Two-sided bounds on the detachment energies of HPP⁻

HPP⁻ lies in the yz plane, with z pointing from P to P′ and H on the +y side. It has P–H = 1.50 Å, P–P′ = 2.02 Å and ∠HPP′ = 108°. Ĥ is the Coulomb Hamiltonian of 12 electrons (20 more are frozen) in 9 orbitals: 9a′² 10a′² 11a′² 12a′² 3a″² 13a′² of Hartree–Fock (RHF) in aug-cc-pVDZ, and the 3 virtual combinations closest to the STO-3G space. Its rounded integrals define a finite-basis problem, not the continuum one. Energies are in eV, with totals counted from E(RHF) = −682.044 Eh. The Fock levels are 9a′ −18.06 (54% on P), 10a′ −12.20 (45% on P′), 11a′ −7.15 (44% on P), 12a′ −4.73 (54% on P), 3a″ −3.72 (62% on P), 13a′ −1.84 (82% on P′), 4a″ 9.11 (62% on P′), 14a′ 16.12 (53% on P) and 15a′ 16.92 (52% on P). Percentages are uncertified weights of orbitals on atoms and, below, of vectors in excitations i → a of the RHF determinant (only the largest are listed).

ψ is the lowest of 1316 ¹A′ states (in Cs). Bound the vertical detachment energies I₁ ≤ I₂ ≤ …, counted within each symmetry, to ²A′ and ²A″ states of HPP in the same orbitals, with trial spaces of up to n + 1 holes and n particles (1h, 2h1p, …) and sharp floors under higher levels. Bounds are rounded outwards. Widths are taken from the printed bounds; other table entries, intermediate steps and diagnostics use unrounded values.

As exceptions, the intervals for I + ε and comparisons between bounds come from the printed numbers. In the tables, the Ritz value θ₁ is an upper bound, and so is rounded up.

A converged Temple bound fixes ψ's energy at −1.6829. Counted from there, Ritz values θ_j are upper bounds on I_j. Let W be the Gram matrix of their residuals, with W₁₁ = σ₁². Let β_m be level m + 1, rounded down after an untimed diagonalization and proved by a Cholesky factorization, so that I_(m+1) ≥ β_m. If θ_m < β_m, the eigenvalues of the m×m matrix θ_j δ_jk − W_jk/√((β_m − θ_j)(β_m − θ_k)) are lower bounds on I₁ to I_m (Lehmann; Temple for m = 1).

²A′ has 3080 states, beginning with 89% 13a′ hole, 87% 12a′ hole, 81% 3a″ 13a′ → 4a″ and 71% 11a′ hole, and β₁ = 4.08, β₂ = 5.56 and β₃ = 6.21. The bare 13a′ hole has θ = 1.844 + 1.683, and 23% of its variance is from 2h1p terms; its largest part is 9.1% 3a″² 13a′ → 4a″². At 3h2p, θ₁ = 1.305, θ₂ = 4.256, W₁₁ = 6.889, W₂₂ = 7.177 and |W₁₂| = 0.2433. Temple gives I₁ ≥ 1.305 − 6.889/(4.08 − 1.305) ≈ −1.18. For m = 2 the diagonal is 1.305 − 6.889/4.255 = −0.31 and 4.256 − 7.177/1.304 = −1.25, and the coupling 0.2433/√(4.255×1.304) = 0.103, so I₁ ≥ −1.26 and I₂ ≥ −0.31.
space | size | ms | θ₁ | σ₁ | I₁ ≥ (m = 1) | I₁ ≥ (m = 2) | I₁ ≥ (m = 3) | I₂ without β₁
1h | 5 | 31 | 3.53 | 7.96 | −112 | – | – | ≤ 6.41
2h1p | 67 | 31 | 2.70 | 6.80 | −30.62 | −267 | – | [−13.34, 5.43]
3h2p | 422 | 41 | 1.31 | 2.62 | −1.18 | −1.26 | −168 | [−0.09, 4.26]
4h3p | 1322 | 260 | 1.22 | 1.70 | 0.19 | 0.53 | 0.62 | [3.11, 4.13]
5h4p | 2411 | 2400 | 1.159 | 0.406 | 1.101 | 1.120 | 1.125 | [3.992, 4.090]
6h5p | 2965 | 5000 | 1.1565 | 0.188 | 1.1443 | 1.1484 | 1.1494 | [4.0790, 4.0865]
At 6h5p, m = 3 is 1.7 times as tight as Temple.

²A″ has 2968 states, beginning with 92% 3a″ hole, 86% 13a′² → 4a″, 91% 12a′ 13a′ → 4a″ and 83% 12a′ 13a′ → 4a″, and β₁ = 4.46, β₂ = 6.65 and β₃ = 7.07. The bare 3a″ hole has θ = 3.717 + 1.683, and 17% of its variance is from 2h1p terms; its largest part is 6.0% 12a′ 3a″² → 4a″ 15a′. At 4h3p, Temple gives I₁ ≥ 3.823 − 1.258²/(4.46 − 3.823) ≈ 1.33.
space | size | ms | θ₁ | σ₁ | I₁ ≥ (m = 1) | I₁ ≥ (m = 2) | I₁ ≥ (m = 3)
1h | 1 | 15 | 5.41 | 6.75 | – | – | –
2h1p | 47 | 41 | 5.01 | 6.15 | – | −70.05 | –
3h2p | 382 | 56 | 3.87 | 1.81 | −1.62 | −12.59 | –
4h3p | 1282 | 490 | 3.83 | 1.26 | 1.33 | 3.03 | −0.34
5h4p | 2335 | 5600 | 3.796 | 0.241 | 3.708 | 3.773 | 3.776
6h5p | 2873 | 9300 | 3.7953 | 0.0944 | 3.7818 | 3.7920 | 3.7924
At 6h5p, m = 3 is 4.7 times as tight as Temple. At 4h3p, m = 3 is 1.7 times looser than Temple.

The best bounds, including those from β, compare with Koopmans' theorem (ε is the Fock level, as rounded) as follows, for the distinct tabulated levels enclosed to within 2 eV:
state | largest part | I | width/I | Koopmans' −ε | I + ε
1 ²A′ | 89% 13a′ hole | [1.1494, 1.1565] | 0.62% | 1.84 | [−0.6906, −0.6835]
1 ²A″ | 92% 3a″ hole | [3.7924, 3.7953] | 0.076% | 3.72 | [0.0724, 0.0753]
2 ²A′ | 87% 12a′ hole | [4.08, 4.0865] | 0.16% | 4.73 | [−0.6500, −0.6435]